The Neumann gap of a polyomino of 18 squares

· · A B C ·
· · · D E ·
· F G H I J
K L M · · ·
N O P · · ·
Q R · · · ·

With ∂ψ/∂n = 0 on the boundary of these 18 unit squares, the continuum −∇² has λ₁ = 0. Bound λ₂. Where does the comparison with a graph lose?

Bounds are rounded outwards (lower ones down, upper ones up). Widths come from the printed bounds.

Let m be the mean of ψ on a square. Over adjacent pairs, Σ(m − m′)² ≤ ∫|∇ψ|², and the variance within the squares is at most ∫|∇ψ|²/π². Adding the variances between and within them gives 1/λ₂ ≤ 1/a + 1/π², where a is the gap of the squares' graph Laplacian.

Dropping CE, EI, LM, NO, OP and QR leaves a tree. Join every pair of squares by its path. By Cauchy–Schwarz, 18/a is at most the largest total length of the paths through one link.

link | smaller side | sizes | each side's summed distances to it | total length
GH | ABCDEHIJ | 8, 10 | 14, 25 | 8×10 + 10×14 + 8×25 = 420
FG | FKLNOQR | 7, 11 | 15, 25 | 7×11 + 11×15 + 7×25 = 417
FL | KLNOQR | 6, 12 | 9, 36 | 6×12 + 12×9 + 6×36 = 396
DH | ABCDE | 5, 13 | 6, 38 | 5×13 + 13×6 + 5×38 = 333
KL | KNQ | 3, 15 | 3, 51 | 3×15 + 15×3 + 3×51 = 243
BD | ABC | 3, 15 | 2, 52 | 3×15 + 15×2 + 3×52 = 231
KN | NQ | 2, 16 | 1, 66 | 2×16 + 16×1 + 2×66 = 180
LO | OR | 2, 16 | 1, 54 | 2×16 + 16×1 + 2×54 = 156
HI | IJ | 2, 16 | 1, 46 | 2×16 + 16×1 + 2×46 = 140
GM | MP | 2, 16 | 1, 44 | 2×16 + 16×1 + 2×44 = 136
NQ | Q | 1, 17 | 0, 82 | 17 + 82 = 99
OR | R | 1, 17 | 0, 70 | 17 + 70 = 87
AB | A | 1, 17 | 0, 68 | 17 + 68 = 85
BC | C | 1, 17 | 0, 68 | 17 + 68 = 85
IJ | J | 1, 17 | 0, 62 | 17 + 62 = 79
MP | P | 1, 17 | 0, 60 | 17 + 60 = 77
DE | E | 1, 17 | 0, 56 | 17 + 56 = 73

So a ≥ 3/70 and λ₂ ≥ 0.0426. The full Laplacian has the diagonal (1, 3, 2, 3, 3, 2, 3, 3, 3, 1, 2, 4, 3, 3, 4, 2, 2, 2). With 0.0943 taken off it, the pivots are 0.906, 1.80, 1.35, 2.12, 1.23, 1.91, 2.38, 1.65, 0.654, −0.622, 1.91, 2.81, 2.29, 2.26, 2.82, 0.939, 1.28, 2.8×10⁻⁵. Only J's is negative, so a > 0.0943 and λ₂ ≥ 0.0934. From above, try a bilinear ψ with these corner values:

  ·   ·  24  23  22  22   ·
  ·   ·  24  21  20  21   ·
  · −10  −7   8  16  19  21
−18 −14  −9  −1  14  19  21
−19 −18 −15 −13   ·   ·   ·
−21 −21 −19 −16   ·   ·   ·
−22 −22 −21   ·   ·   ·   ·

Summed from A to R, ∫|∇ψ|² = (34 + 30 + 16 + 588 + 82 + 154 + 1024 + 1024 + 106 + 24 + 84 + 250 + 672 + 40 + 112 + 112 + 6 + 28)/6 = 731, ∫ψ² = (19060 + 16656 + 16264 + 9780 + 13036 + 3676 + 682 + 3580 + 10456 + 14412 + 10752 + 7180 + 3576 + 14062 + 12046 + 8986 + 16644 + 15514)/36 = 10909/2 and ∫ψ = −7/4. Without its mean, ψ gives λ₂ ≤ 0.135. On triangles of diameter h, Crouzeix–Raviart elements with Liu's correction, and conforming linear ones, give these lower and upper bounds:

h | edges | lower | upper | width/upper | time
1 | 121 | 0.105 | 0.137 | 23% | 10 ms
1/2 | 458 | 0.113 | 0.126 | 10% | 20 ms
1/4 | 1780 | 0.1170 | 0.1219 | 4.0% | 40 ms
1/8 | 7016 | 0.1184 | 0.1204 | 1.7% | 0.3 s (also bounding λ₃ to λ₆)

Test each step on an accurate normalized trial state, of energy 0.1194 (uncertified). Its Σ(m − m′)² is 0.0955, which is 80% of that energy. Its means carry 99.1% of the norm, and their Rayleigh quotient on the graph is 0.0964, against a ≈ 0.0943. The largest jumps in m are 0.17 at GH, 0.10 at GM, 0.096 at FG and 0.096 at DH.